Raising a lower bound with batches of operators: 8 electrons in 7 orbitals of cysteine with its C2–C3 bond stretched to 2.00 Å

Cysteine (C₃H₇NO₂S, SMILES SCC(N)C(=O)O, with its heavy atoms numbered from the left), with its C2–C3 bond stretched from 1.53 to 2.00 Å. Bond lengths in Å: C3–N 1.44; C2–H9 1.09. We keep 8 electrons in 7 atom-centred combinations of RHF/6-31G orbitals, and freeze the other 56. They are 1 = sp(C3→N), 2 = sp(N→C3), 3 = sp(C2→C3), 4 = sp(C3→C2), 5 = sp(C2→H9), 6 = s(H9), 7 = sp(N).

Let a_p and b_p remove an up and a down electron from orbital p, and E_pq = a_p†a_q + b_p†b_q. Then H = Σ h_pq E_pq + ½ Σ (pq|rs) (E_pq E_rs − δ_qr E_ps) is defined by these rounded integrals, with h_pq = h_qp and (pq|rs) = (qp|rs) = (rs|pq). Any others are set to zero. That can drop small repulsion integrals, apart from their mean field, which we add to h. With that and the rounding, this H is only a model of the active space. Energies are in millihartree.
h11 = −3012, h22 = −3326, h33 = −2683, h44 = −2893, h55 = −2634, h66 = −2059, h77 = −2979, h12 = −483, h13 = −13, h14 = −156, h15 = 27, h16 = −3, h17 = −22, h23 = −15, h24 = −16, h25 = −4, h26 = −4, h27 = −175, h34 = −182, h35 = −137, h36 = −42, h37 = 1, h45 = 2, h46 = −20, h47 = −22, h56 = −413, h57 = 2, h67 = −3
(11|11) = 796, (11|22) = 517, (11|33) = 292, (11|44) = 606, (11|55) = 235, (11|66) = 184, (11|77) = 377, (22|22) = 924, (22|33) = 224, (22|44) = 367, (22|55) = 185, (22|66) = 146, (22|77) = 652, (33|33) = 672, (33|44) = 373, (33|55) = 600, (33|66) = 357, (33|77) = 204, (44|44) = 693, (44|55) = 295, (44|66) = 220, (44|77) = 295, (55|55) = 803, (55|66) = 495, (55|77) = 173, (66|66) = 821, (66|77) = 137, (77|77) = 713
(12|12) = 14, (13|13) = 2, (14|14) = 59, (17|17) = 7, (24|24) = 3, (27|27) = 60, (34|34) = 10, (35|35) = 61, (36|36) = 7, (45|45) = 2, (47|47) = 2, (56|56) = 14
(11|12) = 21, (11|13) = 10, (11|14) = 19, (11|15) = 5, (11|17) = −29, (11|24) = 2, (11|27) = 18, (11|34) = −15, (11|35) = 12, (11|36) = 9, (11|45) = −11, (11|56) = −2, (22|12) = 7, (22|13) = 7, (22|14) = 17, (22|15) = 2, (22|23) = −4, (22|24) = −21, (22|26) = −2, (22|27) = 34, (22|34) = −5, (22|35) = 3, (22|36) = 6, (22|37) = 4, (22|45) = −8, (22|56) = −3, (22|67) = −2, (33|13) = −9, (33|14) = 18, (33|17) = −3, (33|24) = 8, (33|27) = 10, (33|35) = 27, (33|36) = 18, (33|47) = −5, (33|56) = −15, (33|57) = 2, (44|12) = −3, (44|13) = 3, (44|14) = 26, (44|17) = −17, (44|24) = 14, (44|27) = 15, (44|35) = 23, (44|36) = 12, (44|45) = −10, (44|47) = −9, (44|56) = −3, (55|13) = −10, (55|14) = 8, (55|15) = 4, (55|17) = −2, (55|24) = 6, (55|25) = −2, (55|27) = 7, (55|34) = −17, (55|35) = 16, (55|36) = 2, (55|45) = 7, (55|47) = −4, (55|56) = 5, (55|57) = 4, (66|12) = −2, (66|13) = −7, (66|17) = −2, (66|24) = 5, (66|26) = −2, (66|27) = 4, (66|34) = −4, (66|35) = 9, (66|36) = −27, (66|45) = 6, (66|46) = −5, (66|47) = −2, (66|56) = 25, (66|57) = 2, (77|12) = −9, (77|13) = 4, (77|14) = 17, (77|17) = 18, (77|24) = −14, (77|27) = 38, (77|34) = −2, (77|36) = 6, (77|37) = 2, (77|45) = −6, (77|56) = −3
(12|14) = 4, (12|17) = −3, (12|27) = 3, (13|14) = −4, (13|35) = −2, (14|15) = −2, (14|17) = 3, (14|24) = −2, (14|27) = 7, (14|34) = 3, (14|35) = −5, (14|36) = 2, (14|45) = −2, (14|47) = −3, (14|56) = −2, (15|34) = −2, (15|35) = −2, (27|47) = −2, (34|35) = 4, (35|36) = −2, (35|45) = −5, (35|56) = 3, (36|56) = −3

E₀ is the lowest energy of this finite-basis H for 8 electrons with total spin 0. ⟨H⟩ is linear in the moments γ_pq = ⟨E_pq⟩ and Γ(pq|rs) = ⟨E_pq E_rs⟩ − δ_qr γ_ps, the spin-free one- and two-electron reduced density matrices (RDMs). As H is real, we can take the state to be real, with γ_pq = γ_qp and Γ(pq|rs) = Γ(rs|pq) = Γ(qp|sr). Minimizing ⟨H⟩ over all values of the moments that meet a chosen set of necessary conditions is a semidefinite program, and gives a lower bound (the variational 2-RDM method, or bootstrap).

Our operators are the excitations E_pq, the triplet excitations M_pq = √6 b_p†a_q, the singlet pairs S_pq = b_q a_p + b_p a_q, the triplet pairs T_pq = √6 a_q a_p, the hole pairs S† and T†, and c_p = √2 a_p and c†. The square roots only clear fractions. Averaging a state over all directions of its spin leaves γ and Γ unchanged, so we always do so, for trial states too. Then γ and Γ determine the averages of our operators' products.

The N-representability conditions that we impose are:
- Sum rules, two for the number of electrons and one for the total spin: Σ γ_pp = 8, Σ_r Γ(pq|rr) = 7γ_pq and Σ_r Γ(pr|rq) = −2γ_pq.
- Box bounds: 0 ≤ γ_pp ≤ 2, 0 ≤ Γ(pp|qq) ≤ 4, and any other γ is within ±1 and Γ within ±2.
- ⟨A†A⟩ ≥ 0 for each single operator A above.
- The square O†O has ⟨O†O⟩ ≥ 0 for every real combination O of the operators in a chosen basis, so that their moment matrix ⟨A†B⟩ is positive semidefinite. It has a block for each type of operator, and the constant 1 counts as type E. Complete blocks give the P (S, T), Q (S†, T†) and G (E, M) conditions.

This H is small enough to diagonalize, so we do that first. To make a trial state, we take the main kets of the exact lowest state, and optimize and round their amplitudes. This trial state, which we don't normalize, gives an upper bound. In its kets, pq creates the singlet pair a_p†b_q† + a_q†b_p†, and pp creates a_p†b_p†.
ψ = 50|12 34 56 77⟩ + 48|12 34 55 77⟩ + 46|22 34 56 77⟩ + 44|22 34 55 77⟩ + 38|22 44 55 77⟩ + 37|11 34 56 77⟩ + 37|12 44 55 77⟩ + 35|11 34 55 77⟩ + 35|22 44 56 77⟩ + 34|12 33 56 77⟩ + 34|12 34 66 77⟩ + 34|12 44 56 77⟩ + 31|12 33 55 77⟩ + 31|22 34 66 77⟩ + 29|22 33 56 77⟩ + 28|11 33 56 77⟩ + 27|22 33 55 77⟩ + 26|11 44 55 77⟩ + 26|12 33 66 77⟩ + 25|11 33 55 77⟩ + 25|11 34 66 77⟩ + 24|11 44 56 77⟩ + 22|11 33 66 77⟩ + 22|12 44 66 77⟩ + 22|22 33 66 77⟩ + 22|22 44 66 77⟩ + 15|11 44 66 77⟩ − 7|22 37 44 56⟩ − 6|22 37 44 55⟩ − 5|12 37 44 55⟩ − 5|12 37 44 56⟩ + 5|22 33 47 56⟩ − 5|22 37 44 66⟩ + 4|12 33 47 55⟩ + 4|12 33 47 56⟩ − 4|12 37 44 66⟩ + 4|22 33 47 55⟩ + 4|22 33 47 66⟩ − 3|11 37 44 55⟩ − 3|11 37 44 56⟩ + 3|12 33 47 66⟩ − 3|12 46 55 77⟩ − 3|22 46 55 77⟩ + 2|11 33 47 55⟩ + 2|11 33 47 56⟩ + 2|11 33 47 66⟩ + 2|11 35 46 77⟩ − 2|11 37 44 66⟩ − 2|11 46 55 77⟩ + 2|12 35 46 77⟩ − 2|12 36 55 77⟩ + 2|14 23 55 77⟩ + 2|14 23 56 77⟩ + 2|22 35 46 77⟩ − 2|23 44 56 77⟩ − |11 22 34 55⟩ − |11 22 34 56⟩ − |11 23 56 77⟩ + |11 25 34 77⟩ + |11 26 33 77⟩ + |11 26 34 77⟩ − |11 36 55 77⟩ − |12 33 44 77⟩ − |12 33 46 77⟩ + |12 45 66 77⟩ − |13 44 56 77⟩ + |14 23 66 77⟩ − |15 22 34 77⟩ − |16 22 34 77⟩ + |16 34 55 77⟩ − |22 33 46 77⟩ − |22 36 55 77⟩ − |23 44 55 77⟩ − |23 44 66 77⟩ + |26 34 55 77⟩
Its energy is U ≈ −15058.804, and its correlation energy, counted from the determinant of its most occupied natural orbitals, is 60. The orbitals hold 0.91, 1.09, 0.99, 1.02, 1.14, 0.86 and 1.99 electrons. By the gap we mean U minus the lower bound, and by a gain or loss a rise or fall of the lower bound. We also solve with complete blocks beforehand, and use that bound and E₀ to judge our progress and decide when to stop.

We start with these operators in the basis:
Complete blocks: S, T
The bound is then −17737.

For a large molecule, one solve for each operator is too slow, so here we add batches of up to 8. A candidate is an operator or small group that would give its block a negative eigenvalue at the minimizer, and its square is that of the lowest eigenvector. In each round we shortlist up to 80 candidates, by cheap estimates that use ψ. Choices are made before rounding, and ties or very near ties are broken arbitrarily. Gains, losses and computed bounds follow from the rounded gaps, so a very small gain or loss shows as zero. Moments, matrix entries, weights and other diagnostics are each rounded from unrounded values, so they can disagree in the last digits, or show as zero when small. Numbers are computed in floating point unless they are called proved. Proved bounds are rounded outwards, and the windows between them come from the printed numbers, as do percentages. By the minimizer we mean the optimal moments, taken near their analytic centre if they aren't unique.

If a square averages to −v at the minimizer, forcing it up to zero should raise the bound by about kv²/2, where k is its stiffness. A new operator often gains more than that, since it allows other squares too. One extra solve gives the stiffness of every square: 1/k = gᵀ(∇²Φ)⁻¹g, where g is the gradient of that average with respect to the independent moments, and Φ = −μ Σ log det is the interior-point solver's barrier, summed over the blocks and scalar inequalities, at the central path's point with μ = gap/200.

Candidates can overlap, if they push the minimizer the same way. With C_ij = g_iᵀ(∇²Φ)⁻¹g_j, the overlap of two is C_ij/√(C_ii C_jj), and a batch's joint estimate is the maximum of w·v − wᵀCw/2 over weights w ≥ 0. We fill batches in several ways: by violation per operator, by estimate per operator, by whatever adds most to the joint estimate per operator, and by estimate within each of the two most promising blocks, if that gives a full batch that is new. To offset the factors √6, we divide the violations in blocks M, T and T† by 3 before comparing them. We then solve again for each batch and keep the best. The gains of single candidates and pairs are shown only for comparison, and the pairs are mostly those with the lowest and highest overlaps.

The dual solution is a certificate: it writes ⟨H⟩ as the bound plus nonnegative terms, such as weighted squares. A term's slack is its value in ψ, so the slacks add up to the gap and show where the bound, or ψ, falls short. In a tight certificate, an operator's square can therefore have a large weight only if the operator nearly annihilates ψ. A certificate's split into squares isn't unique, so squares that we quote in different places can come from different splits.

Round 1. The gap is 2678.
Slack in each block or other part of the certificate, leaving out any that rounds to zero: box bounds 22, single operators 1368, S 665, T 623.
Terms with most slack, taking at most one from each block: the square of T57 + 0.59 T67 − 0.5 T37 + 0.44 T25 + … with weight 17 has 217; the square of S56 + 0.75 S55 + 0.56 S66 − 0.22 S36 + … with weight 38 has 202.
The off-diagonal moments that lower the minimizer's energy most, relative to ψ, are γ27 = 0.91 (0.00 in ψ; coefficient −350 in ⟨H⟩, counting every term with this moment), γ35 = 0.59 (0.02 in ψ; coefficient −274 in ⟨H⟩) and γ14 = 0.47 (0.01 in ψ; coefficient −312 in ⟨H⟩).
The candidates in any of the batches:
add | lowest eigenvector of the enlarged matrix | eigenvalue −v | eigenvector's square in ψ | k | kv²/2 | gain
M13, M23 | 0.7 M13 + 0.7 M23 | −3.1 | 0.03 | 58 | 279 | 245
M13, M23, M73 | 0.6 M13 + 0.6 M73 + 0.6 M23 | −6.4 | 0.02 | 13 | 266 | 335
M15, M26 | 0.7 M15 + 0.7 M26 | −2.9 | 0.10 | 66 | 278 | 228
M16, M25 | 0.7 M16 + 0.7 M25 | −3.0 | 0.06 | 72 | 324 | 248
M52, M61 | 0.7 M52 + 0.7 M61 | −2.8 | 0.05 | 69 | 270 | 198
S12†, S22† | 0.7 S12† + 0.7 S22† | −2.0 | 0.04 | 200 | 400 | 346
S56†, S66† | 0.7 S56† + 0.7 S66† | −2.0 | <0.01 | 290 | 580 | 461
T17†, T27† | 0.7 T17† + 0.7 T27† | −2.3 | <0.01 | 110 | 291 | 200
T35†, T36† | 0.7 T35† + 0.7 T36† | −2.6 | 0.05 | 130 | 439 | 389
Some pairs of them:
one | other | overlap | gain from both
M13, M23 | M52, M61 | −0.17 | 501
M13, M23 | T17†, T27† | 0.14 | 352
M15, M26 | M16, M25 | 0.24 | 454
M16, M25 | M52, M61 | 0.94 | 248
The batches:
filled by | candidates | sum of estimates | joint estimate | gain
most violated | S12†, S22†; S56†, S66†; M13, M23, M73 | 1246 | 1214 | 923
highest estimates | S56†, S66†; T35†, T36†; S12†, S22†; M16, M25 | 1743 | 1406 | 1006
best joint estimate | S56†, S66†; S12†, S22†; T35†, T36†; T17†, T27† | 1710 | 1527 | 1143
block M only | M16, M25; M13, M23; M15, M26; M52, M61 | 1151 | 947 | 782
We keep S12†, S22†, S56†, S66†, T17†, T27†, T35† and T36†. The operator S12† + 1.1 S22† puts an electron into the bonding combination of sp(C3→N) and sp(N→C3), φ1 + 1.1φ2 (where φ_p is orbital p), which already holds 1.98 electrons. So its square averages to only 0.038 in ψ, against 1.2 for S12† alone. The new certificate has S12† in the square of S22† + 0.79 S12† + …, with weight 113, and its cross terms with S12† supply −356 of the coefficient −966 of γ12 in ⟨H⟩.

Round 2. The gap is 1535.
Slack by part: box bounds 12, single operators 364, S 627, S† 2, T 523, T† 7.
Terms with most slack: the square of T57 + 0.64 T67 − 0.5 T37 + 0.42 T26 + … with weight 19 has 212; the square of S11 + 0.9 S55 + 0.81 S77 − 0.59 S14 + … with weight 14 has 134.
Off the diagonal, the energy is lowered most by γ27 = 0.69 (0.00 in ψ; coefficient −350 in ⟨H⟩), γ14 = 0.58 (0.01 in ψ; coefficient −312 in ⟨H⟩), γ35 = 0.61 (0.02 in ψ; coefficient −274 in ⟨H⟩) and Γ(27|27) = −0.80 (−0.01 in ψ; coefficient 60 in ⟨H⟩).
The candidates in any of the batches:
add | eigenvector | −v | in ψ | k | kv²/2 | gain
S11† | 0.7 S11† + 0.6 S12† + 0.2 S22† − 0.03 S56† + … | −1.6 | 0.04 | 55 | 70 | 122
S27†, S77† | 0.7 S77† + 0.5 S27† + 0.4 S22† + 0.3 S12† + … | −3.4 | <0.01 | 60 | 347 | 164
S33† | 0.7 S33† + 0.4 S56† + 0.4 S66† − 0.3 S22† + … | −0.87 | 0.35 | 23 | 9 | 9
S37† | 0.6 S37† − 0.6 S22† − 0.4 S12† + 0.3 S56† + … | −1.2 | 0.01 | 19 | 14 | 13
S47† | 0.6 S47† − 0.5 S22† − 0.4 S12† + 0.3 S56† + … | −1.1 | 0.01 | 19 | 11 | 12
S55† | 0.7 S55† + 0.6 S56† + 0.2 S66† + 0.08 S22† + … | −1.3 | 0.01 | 71 | 60 | 102
S67† | 0.7 S67† − 0.5 S66† − 0.5 S56† + 0.08 S12† + … | −0.65 | 0.011 | 30 | 6 | 6
S77† | 0.7 S77† + 0.5 S22† + 0.4 S12† − 0.07 S66† + … | −2.1 | <0.01 | 51 | 112 | 44
T12† | 0.8 T12† + 0.5 T17† − 0.2 T35† − 0.2 T36† + … | −3.1 | 0.02 | 24 | 115 | 156
T56† | 0.8 T56† + 0.5 T36† − 0.1 T35† + … | −1.3 | 0.68 | 59 | 50 | 80
T57† | 0.7 T57† − 0.4 T27† − 0.4 T17† + 0.3 T36† + … | −2.5 | 0.04 | 13 | 41 | 31
T57†, T67† | 0.6 T57† + 0.5 T67† − 0.3 T17† − 0.3 T27† + … | −4.2 | 0.01 | 10 | 88 | 74
c1†, c2†, c7† | 0.6 c2† + 0.6 c7† + 0.6 c1† | −0.88 | 0.018 | 510 | 197 | 181
Some pairs of them:
one | other | overlap | gain from both
S27†, S77† | S55† | 0.00 | 275
S27†, S77† | c1†, c2†, c7† | 0.55 | 243
S33† | S55† | −0.19 | 123
S37† | S47† | 0.59 | 14
The batches:
filled by | candidates | sum of estimates | joint estimate | gain
most violated | S77†; S11†; S55†; S37†; S47†; T12†; S33†; T57† | 432 | 410 | 512
highest estimates | S27†, S77†; T12†; S11†; c1†, c2†, c7†; S55† | 789 | 561 | 473
best joint estimate | S27†, S77†; S11†; T56†; S55†; T12†; T57†, T67† | 730 | 704 | 588
block S† only | S27†, S77†; S11†; S55†; S37†; S47†; S33†; S67† | 517 | 532 | 480
We keep S11†, S27†, S55†, S77†, T12†, T56†, T57† and T67†. The operator S11† + 1.1 S12† puts an electron into the bonding combination of sp(C3→N) and sp(N→C3), φ1 + 1.1φ2, which already holds 1.98 electrons. So its square averages to only 0.035 in ψ, against 1.0 for S11† alone. The new certificate has S11† in the square of S11† + 0.76 S12† − 0.37 S22† − 0.13 S55† + …, with weight 80, and its cross terms with S11† supply −242 of the coefficient −966 of γ12 in ⟨H⟩.

Round 3. The gap is 947.
Terms with most slack: the square of T35 − 0.74 T16 − 0.64 T56 − 0.6 T15 + … with weight 8.2 has 100; the square of T14† with weight 52 has 82.
Off the diagonal, the energy is lowered most by γ14 = 0.58 (0.01 in ψ; coefficient −312 in ⟨H⟩), γ35 = 0.23 (0.02 in ψ; coefficient −274 in ⟨H⟩), Γ(35|44) = −1.10 (0.02 in ψ; coefficient 46 in ⟨H⟩) and Γ(24|77) = 1.44 (0.01 in ψ; coefficient −28 in ⟨H⟩).
The candidates in any of the batches:
add | eigenvector | −v | in ψ | k | kv²/2 | gain
M16, M46 | 0.7 M46 + 0.7 M16 | −2.5 | 1.3 | 25 | 78 | 46
M37, M47 | 0.7 M37 + 0.7 M47 | −2.9 | 0.17 | 22 | 93 | 67
S13† | 0.6 S13† + 0.4 S11† + 0.4 S56† − 0.3 S22† + … | −1.1 | 0.24 | 30 | 18 | 35
S14† | 0.7 S14† + 0.6 S11† + 0.3 S12† − 0.2 S22† + … | −1.2 | 0.25 | 60 | 43 | 76
S14†, S34†, S44† | 0.6 S44† + 0.4 S34† + 0.4 S14† + 0.3 S12† + … | −3.2 | 0.10 | 31 | 159 | 172
S17† | 0.7 S17† + 0.6 S77† + 0.4 S27† + 0.1 S11† + … | −1.1 | 0.01 | 68 | 41 | 69
S24† | 0.7 S24† + 0.6 S27† − 0.2 S11† − 0.2 S77† + … | −0.71 | 0.20 | 66 | 17 | 20
S33† | 0.7 S33† + 0.5 S56† + 0.4 S55† + 0.3 S66† + … | −1.3 | 0.36 | 50 | 42 | 20
S37† | 0.6 S37† + 0.4 S22† + 0.4 S12† + 0.3 S77† + … | −1.3 | 0.02 | 13 | 11 | 15
S44† | 0.7 S44† + 0.5 S12† + 0.4 S22† + 0.3 S11† + … | −1.6 | 0.33 | 34 | 44 | 30
S47† | 0.6 S47† + 0.5 S77† + 0.4 S22† + 0.3 S12† + … | −1.5 | 0.02 | 20 | 23 | 22
S57† | 0.6 S57† + 0.4 S12† + 0.4 S22† + 0.3 S11† + … | −1.1 | 0.02 | 13 | 8 | 11
T24† | 0.7 T24† − 0.6 T12† − 0.3 T17† + 0.2 T57† + … | −2.3 | 0.55 | 19 | 50 | 83
T45† | 0.6 T45† − 0.4 T36† − 0.4 T56† + 0.4 T35† + … | −2.1 | 0.15 | 35 | 77 | 74
T46† | 0.6 T46† − 0.5 T35† + 0.3 T56† + 0.3 T57† + … | −1.8 | 0.16 | 32 | 52 | 60
Some pairs of them:
one | other | overlap | gain from both
S13† | S14† | 0.40 | 94
S24† | S44† | −0.08 | 76
S37† | S47† | 0.59 | 24
S37† | T46† | 0.10 | 73
The batches:
filled by | candidates | sum of estimates | joint estimate | gain
most violated | S44†; S47†; S33†; S37†; S14†; S13†; S17†; S57† | 230 | 183 | 284
highest estimates | T45†; S14†, S34†, S44†; T24†; T46†; M37, M47 | 431 | 331 | 288
best joint estimate | T45†; S14†, S34†, S44†; T24†; S17†; M16, M46 | 405 | 364 | 334
block S† only | S14†, S34†, S44†; S33†; S17†; S47†; S13†; S24† | 300 | 248 | 417
We keep S13†, S14†, S17†, S24†, S33†, S34†, S44† and S47†. The operator S34† + S33† puts an electron into the bonding combination of sp(C3→C2) and sp(C2→C3), φ4 + φ3, which already holds 1.94 electrons. So its square averages to only 0.10 in ψ, against 1.3 for S34† alone. The new certificate has S34† in the square of S44† + 0.78 S34† + 0.75 S33† + 0.2 S14† + …, with weight 36, and its cross terms with S34† supply −200 of the coefficient −364 of γ34 in ⟨H⟩.

Round 4. The gap is 530.
Terms with most slack: the square of T14† with weight 55 has 87; the square of S35† with weight 148 has 59.
The candidates in any of the batches:
add | eigenvector | −v | in ψ | k | kv²/2 | gain
E11, E66 | 0.7 E66 − 0.7 E11 | −0.65 | 0.40 | 82 | 17 | 6
E16, E36, E46 | 0.6 E16 + 0.6 E46 + 0.5 E36 | −1.8 | 0.21 | 34 | 55 | 32
E35, E44, E77 | 0.7 E35 − 0.5 E77 + 0.5 E44 | −1.5 | 0.60 | 58 | 65 | 31
E61, E64 | 0.7 E61 + 0.7 E64 | −1.0 | 0.55 | 46 | 23 | 14
S15† | 0.6 S15† − 0.5 S44† − 0.5 S34† − 0.3 S33† + … | −1.0 | 0.21 | 17 | 9 | 15
S16† | 0.6 S16† + 0.5 S33† + 0.5 S34† + 0.3 S44† + … | −1.1 | 0.26 | 7.7 | 5 | 6
S23† | 0.7 S23† + 0.4 S24† + 0.3 S33† + 0.3 S47† + … | −0.72 | 0.061 | 14 | 4 | 6
S26† | 0.5 S26† − 0.4 S14† − 0.3 S27† − 0.3 S47† + … | −0.71 | 0.17 | 15 | 4 | 4
S35† | 0.7 S35† + 0.6 S33† + 0.4 S34† + 0.2 S55† + … | −1.1 | 0.20 | 65 | 39 | 40
S45† | 0.7 S45† + 0.4 S44† + 0.4 S34† + 0.3 S33† + … | −1.6 | 0.27 | 37 | 47 | 51
S46† | 0.6 S46† + 0.4 S44† + 0.4 S33† + 0.3 S34† + … | −0.86 | 0.27 | 17 | 6 | 12
S67† | 0.6 S67† + 0.4 S56† − 0.3 S44† + 0.3 S55† + … | −0.88 | 0.024 | 7.3 | 3 | 4
T13†, T14†, T15† | 0.7 T14† + 0.6 T13† + 0.4 T15† + 0.08 T67† + … | −3.0 | 0.30 | 13 | 59 | 82
T16† | 0.6 T35† + 0.5 T36† − 0.5 T16† + 0.3 T56† + … | −1.3 | 0.44 | 28 | 24 | 26
T24† | 0.6 T24† − 0.6 T12† − 0.4 T17† − 0.2 T67† + … | −1.1 | 0.42 | 20 | 12 | 16
T37† | 0.6 T37† − 0.6 T67† − 0.5 T57† + 0.2 T17† + … | −2.1 | <0.01 | 8.7 | 19 | 9
T45† | 0.7 T45† + 0.6 T35† − 0.4 T56† − 0.2 T36† + … | −1.7 | 0.11 | 38 | 55 | 51
T46† | 0.6 T35† − 0.5 T46† − 0.5 T56† + 0.2 T67† + … | −1.1 | 0.17 | 50 | 30 | 44
Some pairs of them:
one | other | overlap | gain from both
E16, E36, E46 | E61, E64 | 0.83 | 32
E35, E44, E77 | T37† | 0.54 | 34
S15† | S35† | −0.20 | 60
S35† | T45† | 0.14 | 79
The batches:
filled by | candidates | sum of estimates | joint estimate | gain
most violated | S45†; S16†; S35†; S15†; S67†; S46†; S23†; S26† | 117 | 120 | 137
highest estimates | T45†; S45†; S35†; T46†; T16†; E35, E44, E77 | 260 | 199 | 175
best joint estimate | T45†; S45†; S35†; T16†; S15†; T37†; E11, E66 | 210 | 205 | 181
block T† only | T45†; T46†; T16†; T13†, T14†, T15†; T37†; T24† | 199 | 148 | 208
block E only | E35, E44, E77; E16, E36, E46; E61, E64 | 143 | 124 | 84
We keep T13†, T14†, T15†, T16†, T24†, T37†, T45† and T46†. The operator T16† + 1.2 T15† puts an electron into the bonding combination of s(H9) and sp(C2→H9), φ6 + 1.2φ5, which already holds 1.98 electrons. So its square averages to only 0.078 in ψ, against 1.9 for T16† alone. The new certificate has T16† in the square of T56† + 0.34 T46† + 0.27 T45† − 0.2 T16† − 0.11 T15† + …, with weight 27, and its cross terms with T16† supply −3.0 of the coefficient −4 of Γ(14|65) in ⟨H⟩.

Round 5. The gap is 322.
Terms with most slack: the square of S35† with weight 151 has 60; the square of S36 + 0.76 S35 + 0.58 S33 + 0.39 S45 + … with weight 19 has 59.
The candidates in any of the batches:
add | eigenvector | −v | in ψ | k | kv²/2 | gain
E35, E44, E77 | 0.7 E35 + 0.6 E44 − 0.5 E77 | −1.0 | 0.45 | 64 | 32 | 16
M73, M75 | 0.7 M73 + 0.7 M75 | −1.8 | 0.02 | 13 | 21 | 8
S15† | 0.6 S15† − 0.5 S44† − 0.4 S34† − 0.3 S33† + … | −0.84 | 0.19 | 22 | 8 | 10
S16† | 0.6 S16† + 0.5 S33† + 0.4 S34† + 0.3 S44† + … | −0.83 | 0.24 | 10 | 3 | 4
S25† | 0.6 S25† − 0.5 S14† − 0.4 S24† + 0.3 S11† + … | −0.62 | 0.14 | 26 | 5 | 8
S35† | 0.7 S35† + 0.5 S33† + 0.3 S34† + 0.2 S55† + … | −0.77 | 0.23 | 95 | 28 | 24
S37† | 0.6 S37† − 0.4 S44† − 0.4 S34† − 0.3 S33† + … | −0.92 | 0.023 | 5.5 | 2 | 2
S45† | 0.7 S45† + 0.5 S34† + 0.4 S33† + 0.4 S44† + … | −1.0 | 0.23 | 62 | 31 | 25
S46† | 0.6 S46† + 0.4 S34† + 0.4 S33† + 0.3 S44† + … | −1.0 | 0.21 | 22 | 11 | 11
S57† | 0.7 S57† − 0.5 S47† − 0.4 S44† − 0.3 S34† + … | −1.0 | 0.02 | 7.7 | 4 | 7
S67† | 0.7 S67† − 0.4 S44† − 0.4 S47† − 0.3 S34† + … | −1.1 | 0.02 | 4.6 | 3 | 4
T23† | 0.6 T23† − 0.4 T37† − 0.4 T14† + 0.3 T27† + … | −1.1 | 0.11 | 13 | 8 | 13
T34† | 0.7 T34† − 0.4 T45† − 0.3 T35† − 0.3 T13† + … | −1.7 | 0.02 | 20 | 29 | 38
T47† | 0.7 T47† − 0.5 T27† − 0.3 T17† − 0.3 T24† + … | −1.8 | 0.01 | 14 | 23 | 23
Some pairs of them:
one | other | overlap | gain from both
E35, E44, E77 | M73, M75 | 0.52 | 16
M73, M75 | S15† | −0.02 | 17
S37† | S57† | 0.55 | 13
T23† | T47† | −0.12 | 34
The batches:
filled by | candidates | sum of estimates | joint estimate | gain
most violated | S67†; S45†; S57†; S46†; S37†; S15†; S16†; S35† | 90 | 81 | 93
highest estimates | S45†; T34†; S35†; T47†; S46†; E35, E44, E77 | 154 | 120 | 126
best joint estimate | S45†; T34†; T47†; S35†; T23†; M73, M75; S46† | 151 | 145 | 136
block S† only | S45†; S35†; S46†; S15†; S25†; S57†; S16†; S67† | 93 | 85 | 92
We keep M73, M75, S35†, S45†, S46†, T23†, T34† and T47†. Since M75 puts an electron into the nearly full sp(N), it nearly annihilates ψ, and its square averages to only 0.023 there. The new certificate has M75 in the square of M73 + 0.41 M75, with weight 3.1.

Round 6. The gap is 186.3.
Terms with most slack: the square of S36 + 0.94 S35 − 0.52 S45 − 0.3 S66 + … with weight 24 has 28; the square of S35† + 0.19 S45† − 0.17 S44† − 0.14 S66† + … with weight 104 has 26.
The candidates in any of the batches:
add | eigenvector | −v | in ψ | k | kv²/2 | gain
E11, E66 | 0.7 E11 − 0.7 E66 | −0.67 | 0.41 | 46 | 10 | 3.3
M74 | 0.7 M73 − 0.6 M74 + 0.4 M75 | −0.52 | 0.004 | 7.6 | 1.0 | 1.2
S15† | 0.6 S15† − 0.4 S34† − 0.4 S44† − 0.4 S33† + … | −0.69 | 0.19 | 20 | 4.8 | 6.6
S16† | 0.5 S16† − 0.3 S35† − 0.3 S45† + 0.3 S13† + … | −0.58 | 0.22 | 15 | 2.5 | 4.1
S23† | 0.6 S23† + 0.3 S44† + 0.3 S12† − 0.3 S77† + … | −0.51 | 0.066 | 9.2 | 1.2 | 2.9
S25† | 0.6 S25† − 0.4 S27† − 0.3 S17† − 0.3 S77† + … | −0.64 | 0.17 | 6.9 | 1.4 | 3.0
S26† | 0.6 S26† − 0.4 S27† − 0.4 S17† − 0.3 S77† + … | −0.67 | 0.18 | 7.5 | 1.7 | 3.3
S36† | 0.7 S36† + 0.5 S35† + 0.4 S46† − 0.2 S56† + … | −0.93 | 0.011 | 63 | 27 | 34.6
S37† | 0.7 S37† − 0.3 S33† + 0.3 S77† + 0.2 S47† + … | −1.1 | 0.02 | 4.5 | 2.7 | 2.5
S57† | 0.7 S57† − 0.4 S77† + 0.4 S56† + 0.3 S55† + … | −1.3 | 0.01 | 4.2 | 3.5 | 3.9
S67† | 0.6 S67† + 0.4 S56† − 0.3 S77† + 0.3 S55† + … | −1.0 | 0.01 | 4.0 | 2.0 | 3.2
T26† | 0.6 T26† + 0.5 T67† + 0.4 T57† − 0.2 T46† + … | −1.1 | 0.16 | 3.3 | 2.0 | 2.5
Some pairs of them:
one | other | overlap | gain from both
M74 | S23† | −0.27 | 4.0
M74 | S36† | −0.24 | 36.8
S25† | S26† | 0.48 | 4.7
S57† | S67† | 0.68 | 4.5
The batches:
filled by | candidates | sum of estimates | joint estimate | gain
most violated | S57†; S37†; S67†; S36†; S15†; S26†; S25†; S16† | 45.6 | 43 | 61.7
highest estimates | S36†; E11, E66; S15†; S57†; S37†; S16†; T26† | 52.5 | 57 | 64.1
best joint estimate | S36†; S15†; E11, E66; M74; S57†; S23†; S16† | 50.0 | 61 | 63.8
We keep E11, E66, S15†, S16†, S36†, S37†, S57† and T26†. The new certificate has E11 in the square of E66 − 0.98 E11, with weight 3.9.

Round 7. The gap is 122.2.
Slack by part: E 3, S 25, S† 39, T 21, T† 34.
Off the diagonal, the energy is lowered most by Γ(11|35) = −0.39 (0.02 in ψ; coefficient 24 in ⟨H⟩), Γ(27|33) = −0.49 (0.00 in ψ; coefficient 20 in ⟨H⟩) and Γ(56|66) = 0.25 (0.40 in ψ; coefficient 50 in ⟨H⟩).
The candidates in any of the batches:
add | eigenvector | −v | in ψ | k | kv²/2 | gain
E21 | 0.8 E66 − 0.5 E11 − 0.4 E21 | −0.22 | 0.28 | 69 | 1.7 | 1.5
E22, E55 | 0.5 E11 − 0.5 E66 − 0.5 E55 + 0.5 E22 | −0.71 | 0.005 | 110 | 28 | 18.7
E33, E44 | 0.6 E11 − 0.5 E66 − 0.5 E33 + 0.4 E44 | −0.45 | 0.51 | 83 | 8.4 | 5.9
E35 | 0.7 E11 − 0.6 E66 + 0.3 E35 | −0.10 | 0.43 | 150 | 0.8 | 0.9
E44, E55 | 0.5 E55 − 0.5 E11 + 0.5 E66 − 0.5 E44 | −0.73 | 0.18 | 80 | 21 | 20.7
E53 | 0.7 E11 − 0.6 E66 + 0.3 E53 | −0.10 | 0.41 | 160 | 0.8 | 0.8
E72 | 0.6 E66 − 0.6 E72 − 0.5 E11 | −0.28 | 0.27 | 39 | 1.5 | 1.5
M35 | M75 − 0.08 M35 − 0.07 M73 | −0.016 | 0.0038 | 93 | <0.1 | 0.0
S23† | 0.7 S23† + 0.4 S37† + 0.3 S47† + 0.3 S24† + … | −1.0 | 0.03 | 12 | 6.0 | 11.1
S25† | 0.6 S25† + 0.4 S37† + 0.4 S47† + 0.2 S44† + … | −0.61 | 0.055 | 3.6 | 0.7 | 1.0
S26† | 0.5 S26† − 0.4 S57† − 0.3 S45† − 0.3 S46† + … | −0.47 | 0.023 | 8.2 | 0.9 | 1.0
S67† | 0.7 S67† − 0.3 S12† − 0.3 S45† − 0.3 S35† + … | −0.64 | 0.026 | 2.2 | 0.5 | 1.0
T25† | 0.6 T25† + 0.4 T15† − 0.4 T46† − 0.3 T36† + … | −0.80 | 0.081 | 2.5 | 0.8 | 2.2
Some pairs of them:
one | other | overlap | gain from both
E22, E55 | E33, E44 | 0.40 | 23.4
E22, E55 | M35 | −0.14 | 19.1
E33, E44 | E35 | 0.52 | 6.7
E35 | E53 | 1.00 | 1.5
The batches:
filled by | candidates | sum of estimates | joint estimate | gain
most violated | S23†; S67†; S25†; S26†; E44, E55; E72; T25† | 31.4 | 29 | 28.6
highest estimates | E22, E55; S23†; E33, E44; E21; E72; S26† | 46.5 | 34 | 41.4
best joint estimate | E22, E55; S23†; S26†; M35; T25†; E33, E44 | 44.1 | 35 | 28.9
block E only | E22, E55; E33, E44; E21; E72; E35; E53 | 41.2 | 28 | 39.5
We keep E21, E22, E33, E44, E55, E72, S23† and S26†. The sum E55 + E66 counts the electrons in sp(C2→H9) and s(H9) together, and that number fluctuates much less than its parts: its variance is 0.0015 in ψ, against 0.40 for E55 alone. The new certificate has E55 in the square of E11 − 0.88 E55 − 0.64 E66 + 0.52 E21 + …, with weight 44.

Round 8. The gap is 80.8.
Slack by part: E 16, S 14, S† 21, T 14, T† 16.
Terms with most slack: the square of E11 + 0.94 E21 − 0.67 E55 − 0.58 E66 + … with weight 53 has 13; the square of T35 − 0.81 T36 − 0.12 T45 − 0.11 T24 + … with weight 64 has 8.
Off the diagonal, the energy is lowered most by γ14 = 0.027 (0.010 in ψ; coefficient −312 in ⟨H⟩), γ27 = 0.010 (−0.001 in ψ; coefficient −350 in ⟨H⟩), γ47 = 0.20 (0.11 in ψ; coefficient −44 in ⟨H⟩) and Γ(11|35) = −0.09 (0.02 in ψ; coefficient 24 in ⟨H⟩).
The candidates in any of the batches:
add | eigenvector | −v | in ψ | k | kv²/2 | gain
1 | 0.4 E22 − 0.4 E55 − 0.4 E21 + 0.7 + … | −0.022 | 0.023 | 23000 | 5.6 | 10.8
E12 | 0.5 E11 − 0.4 E12 − 0.4 E22 + 0.4 E44 + … | −0.082 | 0.024 | 1100 | 3.7 | 16.0
E17 | 0.6 E11 − 0.5 E55 − 0.4 E66 − 0.04 E17 + … | −0.0018 | 0.089 | 31000 | 0.1 | 0.2
E34 | 0.5 E33 + 0.5 E55 − 0.5 E34 − 0.4 E44 + … | −0.16 | 0.13 | 700 | 9.0 | 15.7
E37 | 0.6 E21 − 0.5 E22 + 0.4 E11 − 0.2 E37 + … | −0.044 | 0.073 | 2200 | 2.1 | 4.2
E43 | 0.5 E33 − 0.5 E44 + 0.4 E43 − 0.4 E11 + … | −0.13 | 0.10 | 1100 | 9.3 | 13.1
E47 | 0.6 E21 − 0.6 E22 + 0.3 E11 + 0.2 E47 + … | −0.041 | 0.067 | 2800 | 2.4 | 4.2
E56 | 0.6 E55 − 0.5 E56 + 0.4 E33 − 0.3 E66 + … | −0.15 | 0.15 | 380 | 4.3 | 7.4
E74 | 0.6 E74 − 0.4 E22 + 0.4 E11 + 0.3 E21 + … | −0.030 | 0.080 | 1400 | 0.6 | 2.4
E75 | 0.8 E75 + 0.4 E66 − 0.3 E11 − 0.3 E22 + … | −0.15 | 0.020 | 43 | 0.5 | 0.4
E77 | 0.5 E77 − 0.5 E55 − 0.4 E21 + 0.4 E22 + … | −0.13 | 0.050 | 660 | 5.6 | 10.8
M12, M22 | 0.7 M75 + 0.5 M12 + 0.5 M22 + 0.03 M73 | −0.35 | 0.014 | 15 | 0.9 | 4.2
M21 | 0.9 M75 + 0.4 M21 + 0.1 M73 | −0.20 | 0.19 | 13 | 0.3 | 0.4
M35 | M75 − 0.1 M35 + 0.1 M73 | −0.043 | 0.0056 | 500 | 0.5 | 0.7
M36 | M75 − 0.2 M36 + 0.1 M73 | −0.045 | 0.013 | 230 | 0.2 | 0.5
M45 | M75 + 0.2 M45 + 0.1 M73 | −0.038 | 0.0060 | 360 | 0.3 | 0.6
M56, M66 | 0.7 M75 − 0.6 M56 − 0.4 M66 + 0.06 M73 | −0.54 | 0.020 | 4.8 | 0.7 | 0.5
S25† | 0.7 S25† − 0.5 S27† − 0.4 S17† + 0.2 S15† + … | −0.41 | 0.013 | 9.0 | 0.8 | 1.5
S67† | 0.7 S67† + 0.5 S56† + 0.4 S55† + 0.3 S66† + … | −0.42 | 0.019 | 7.3 | 0.6 | 0.8
T25† | 0.6 T25† + 0.5 T37† + 0.4 T15† + 0.3 T47† + … | −0.51 | 0.027 | 0.78 | 0.1 | 1.0
Some pairs of them:
one | other | overlap | gain from both
E12 | E56 | 0.11 | 22.9
E17 | E77 | −0.36 | 11.0
M12, M22 | M56, M66 | 0.95 | 4.3
M56, M66 | S67† | 0.98 | 0.8
The batches:
filled by | candidates | sum of estimates | joint estimate | gain
most violated | S67†; S25†; T25†; E34; E56; E75; E77; E43 | 30.2 | 16 | 48.6
highest estimates | E34; E43; E77; 1; E56; E12; E47; E37 | 42.0 | 19 | 55.2
best joint estimate | E34; E12; E43; 1; E17; E74; S67†; E77 | 34.5 | 22 | 53.2
block M only | M35; M12, M22; M56, M66; M45; M21; M36 | 2.9 | 1.3 | 5.2
We keep the constant, E12, E34, E37, E43, E47, E56 and E77. The operator E12 − 1.1 E11 takes an electron from the antibonding combination of sp(N→C3) and sp(C3→N), φ2 − 1.1φ1, which holds only 0.017 electrons. So its square averages to only 0.057 in ψ, against 1.7 for E12 alone. The new certificate has E12 in the square of E11 + 0.69 E21 − 0.48 E12 − 2.66 + …, with weight 229.

With 64 operators added, the bound is −15084.39 and the gap is 25.59. We stop here to keep the program small.

To judge what completing one block would gain, we can add up kv²/2 over the negative eigenvectors that it would have at the last minimizer:
block | lowest eigenvalue | Σ kv²/2 | gain
E | −0.16 | 1.9 | 13.10
M | −0.33 | 2.3 | 9.47
S† | −0.17 | 0.31 | 0.92
T† | −0.24 | 0.03 | 0.31
Completing every block, which gives all of P, Q and G, would leave a gap of 6.59. Adding the T1 and T2 conditions as well, ⟨O†O + OO†⟩ ≥ 0 for every cubic O, would leave 3.43.

Call an orbital full if it holds over 1.5 electrons in ψ, empty if under 0.5, and otherwise half-full. This is what the bound loses when a whole class of operators is taken out of the basis, leaving aside the constant and any linear operators:
block | takes electrons from | puts them into | operators | loss
E | half-full | half-full | 11 | 86.7
E | full | half-full | 2 | 0.97
E | half-full | full | 1 | 0.56
E | full | full | 1 | 0.00
M | half-full | full | 2 | 0.00
S | half-full, half-full | – | 21 | 171.8
S | full, half-full | – | 6 | 12.5
S | full, full | – | 1 | 1.22
S† | – | half-full, half-full | 20 | 218.5
S† | – | full, half-full | 5 | 35.5
S† | – | full, full | 1 | 62.8
T | half-full, half-full | – | 15 | 25.9
T | full, half-full | – | 6 | 3.09
T† | – | half-full, half-full | 14 | 55.5
T† | – | full, half-full | 6 | 31.4

The sum-of-squares certificate for the conditions that we chose, rounded to rational numbers and verified in exact arithmetic, proves E₀ ≥ −15084.40. These are some of its main squares:
weight | operator | slack
367 | E33 + 0.72 E55 + 0.48 E66 − 2.71 + … | 1.2
217 | E11 + 0.81 E44 + 0.62 E21 − 2 + … | 0.8
122 | S56† + 0.77 S66† + 0.47 S55† + 0.04 S33† + … | 1.6
102 | S66 − 0.71 S56 − 0.1 S36 + 0.09 S55 + … | 0.9
59 | S12† + 0.7 S22† + 0.57 S11† + 0.08 S44† + … | 0.6
58 | S12 − 0.84 S11 − 0.46 S22 + 0.11 S17 + … | 1.4

With the trial state, we have proved −15084.40 ≤ E₀ ≤ −15058.80, a window of 25.60, or 43% of ψ's correlation energy. Our earlier diagonalization gave E₀ ≈ −15062.19, so the lower bound is off by 22.21 and the upper by 3.39.